Handy–Bessis bounds for a superconducting island with Josephson energy −5 cos φ + 0.6 sin 2φ

A superconducting island has H = 4n² + V in units of its charging energy e²/2C, with V = −5 cos φ + 0.6 sin 2φ. The phase φ has period 2π, and n = −i d/dφ counts Cooper pairs, with no cut-off. V has a local minimum of −5.14 at φ ≈ −0.219; a local maximum of 5.14 at φ ≈ −2.92. Bound the lowest level, E₀.

Bounds, including derived ones, are rounded outwards (lower ones down, upper ones up). Widths come from the printed numbers.

The lowest state has no node, so cₜ = ∫ψ cos tφ dφ and sₜ = ∫ψ sin tφ dφ are the moments of a positive measure. For a test function h, (H − E)h = R with
  R = −4h″ + (−5 cos φ + 0.6 sin 2φ − E)h.
At E = E₀, ∫Rψ dφ = 0. Taking h = cos tφ and sin tφ gives
  −2.5cₜ₊₁ + [4t² − E]cₜ − 2.5cₜ₋₁ + 0.3sₜ₊₂ − 0.3sₜ₋₂ = 0
  −0.3cₜ₊₂ + 0.3cₜ₋₂ − 2.5sₜ₊₁ + [4t² − E]sₜ − 2.5sₜ₋₁ = 0
With c₀ = 1, in terms of E, c₁, s₁ and c₂,
  s₂ = (5E + 25c₁)/3
  c₃ = (−125E − 616c₁ + 120s₁ − 30Es₁)/9
  s₃ = (25 − 40c₁ + 10Ec₁ − 3s₁ + 25c₂)/3
  c₄ = (−616 + 800E − 50E² + 5000c₁ − 500Ec₁ − 625c₂)/9
  s₄ = (−3125E − 15175c₁ + 3000s₁ − 750Es₁ − 1440c₂ + 90Ec₂)/27

Their Toeplitz matrix must be positive. Where that fails, some h has R > 0, which the integral above forbids at E₀. At E = −2.6,
  h = 9.5 + 7 cos φ − 0.5 sin φ + cos 2φ − 0.5 sin 2φ
  h″ = −7 cos φ + 0.5 sin φ − 4 cos 2φ + 2 sin 2φ
  R = 7.05 − 3.95 cos φ + 0.05 sin φ + 1.1 cos 2φ − 2.35 sin 2φ − 2.35 cos 3φ + 3.35 sin 3φ + 0.15 cos 4φ + 0.3 sin 4φ
R is positive, with minimum 1.1 at φ ≈ −0.241. As h > 0 too, the local energy E + R/h exceeds E, and E₀ > −2.6 (Barta).
At E = −2.173,
  h = 107170 + 92240 cos φ − 6350 sin φ + 12800 cos 2φ − 4540 sin 2φ + 800 cos 3φ − 1030 sin 3φ + cos 4φ − 100 sin 4φ
  h″ = −92240 cos φ + 6350 sin φ − 51200 cos 2φ + 18160 sin 2φ − 7200 cos 3φ + 9270 sin 3φ − 16 cos 4φ + 1600 sin 4φ
  R = 918.41 − 666.48 cos φ − 416.55 sin φ − 15.6 cos 2φ + 246.28 sin 2φ + 440.9 cos 3φ − 46.19 sin 3φ − 571.827 cos 4φ − 202.3 sin 4φ + 306.5 cos 5φ + 490 sin 5φ + 30 cos 6φ + 0.3 sin 6φ
R is positive, with minimum 57 at φ ≈ 0.822. Also h > 0, so E₀ > −2.173.
At E = −1.7,
  h = −7 − 7 cos φ − cos 2φ + 0.4 sin 2φ
  h″ = 7 cos φ + 4 cos 2φ − 1.6 sin 2φ
  R = 5.72 − 2.4 cos φ − 3.1 sin φ − 0.2 cos 2φ + 2.88 sin 2φ + 2.5 cos 3φ − 3.1 sin 3φ − 0.12 cos 4φ − 0.3 sin 4φ
R is positive, with minimum 0.77 at φ ≈ 0.698. Here h < 0, so the local energy E + R/h is below E, and E₀ < −1.7.
At E = −2.164,
  h = −106800 − 92300 cos φ + 6240 sin φ − 12800 cos 2φ + 4530 sin 2φ − 800 cos 3φ + 1030 sin 3φ − cos 4φ + 100 sin 4φ
  h″ = 92300 cos φ − 6240 sin φ + 51200 cos 2φ − 18120 sin 2φ + 7200 cos 3φ − 9270 sin 3φ + 16 cos 4φ − 1600 sin 4φ
  R = 993.8 − 756.2 cos φ − 311.64 sin φ + 280.8 cos 2φ + 28.22 sin 2φ − 400.7 cos 3φ + 43.92 sin 3φ + 574.836 cos 4φ + 201.4 sin 4φ − 306.5 cos 5φ − 490 sin 5φ − 30 cos 6φ − 0.3 sin 6φ
R is positive, with minimum 97 at φ ≈ 0.257. Here h < 0, so the local energy E + R/h is below E, and E₀ < −2.164.
The table has the best bounds found as more moments are used, each with an exactly checked h. Diagonalization guides the search for E. The interval's width is relative to the first excitation energy, E₁ − E₀ ≈ 5.65.

moments up to | matrix size | E₀ | width | seconds
harmonic 2 | 3 | [−5.2, 5.2] | 1.8 | 0.02
harmonic 4 | 5 | [−2.46, −1.83] | 0.11 | 0.02
harmonic 6 | 7 | [−2.1720, −2.1654] | 0.0012 | 0.03
harmonic 8 | 9 | [−2.168695, −2.168670] | 4.4×10⁻⁶ | 0.04
harmonic 10 | 11 | [−2.16868235, −2.16868230] | 8.8×10⁻⁹ | 0.06

Perturbation theory about the free island multiplies its lowest state by 1 + h₁ + h₂ + …, with
  h₁ = (100 cos φ − 3 sin 2φ)/80
  h₂ = (−18000 sin φ + 30000 cos 2φ − 2000 sin 3φ − 27 cos 4φ)/153600
Its energy term vanishes at orders 3 and 5. Its partial sums, of the terms as rounded, compare with the best bounds on E₀ as follows.

order | energy term | sum | (sum − nearer bound)/(E₁ − E₀)
0 and 1 | 0 | 0 | 0.38
2 | −2509/800 ≈ −3.136 | −3.136 | −0.17
4 | ≈ 2.117 | −1.019 | 0.20
6 | ≈ −3.017 | −4.036 | −0.33

Let E* be the lowest level for V = −5 cos φ + 0.3 sin 2φ. With test functions h,
  R = −4h″ + (−5 cos φ + 0.3 sin 2φ − E)h
  −2.5cₜ₊₁ + [4t² − E]cₜ − 2.5cₜ₋₁ + 0.15sₜ₊₂ − 0.15sₜ₋₂ = 0
  −0.15cₜ₊₂ + 0.15cₜ₋₂ − 2.5sₜ₊₁ + [4t² − E]sₜ − 2.5sₜ₋₁ = 0
  s₂ = (10E + 50c₁)/3
  c₃ = (−500E − 2491c₁ + 240s₁ − 60Es₁)/9
  s₃ = (50 − 80c₁ + 20Ec₁ − 3s₁ + 50c₂)/3
At E = −2.5,
  h = 9 + 7 cos φ + cos 2φ − 0.2 sin 2φ
  h″ = −7 cos φ − 4 cos 2φ + 0.8 sin 2φ
  R = 4.97 − 2 cos φ + 1.55 sin φ + cos 2φ − sin 2φ − 2.5 cos 3φ + 1.55 sin 3φ + 0.03 cos 4φ + 0.15 sin 4φ
R is positive, with minimum 0.59 at φ ≈ −2.13. Also h > 0, so E* > −2.5.
At E = −1.8,
  h = −7 − 7 cos φ − cos 2φ + 0.2 sin 2φ
  h″ = 7 cos φ + 4 cos 2φ − 0.8 sin 2φ
  R = 4.93 − 3.1 cos φ − 1.55 sin φ − 0.3 cos 2φ + 1.46 sin 2φ + 2.5 cos 3φ − 1.55 sin 3φ − 0.03 cos 4φ − 0.15 sin 4φ
R is positive, with minimum 0.27 at φ ≈ 0.773. Here h < 0, so the local energy E + R/h is below E, and E* < −1.8.
Moments up to harmonic 10 put E* in [−2.15698370, −2.15698369], and E* − E₀ in [0.01169860, 0.01169866].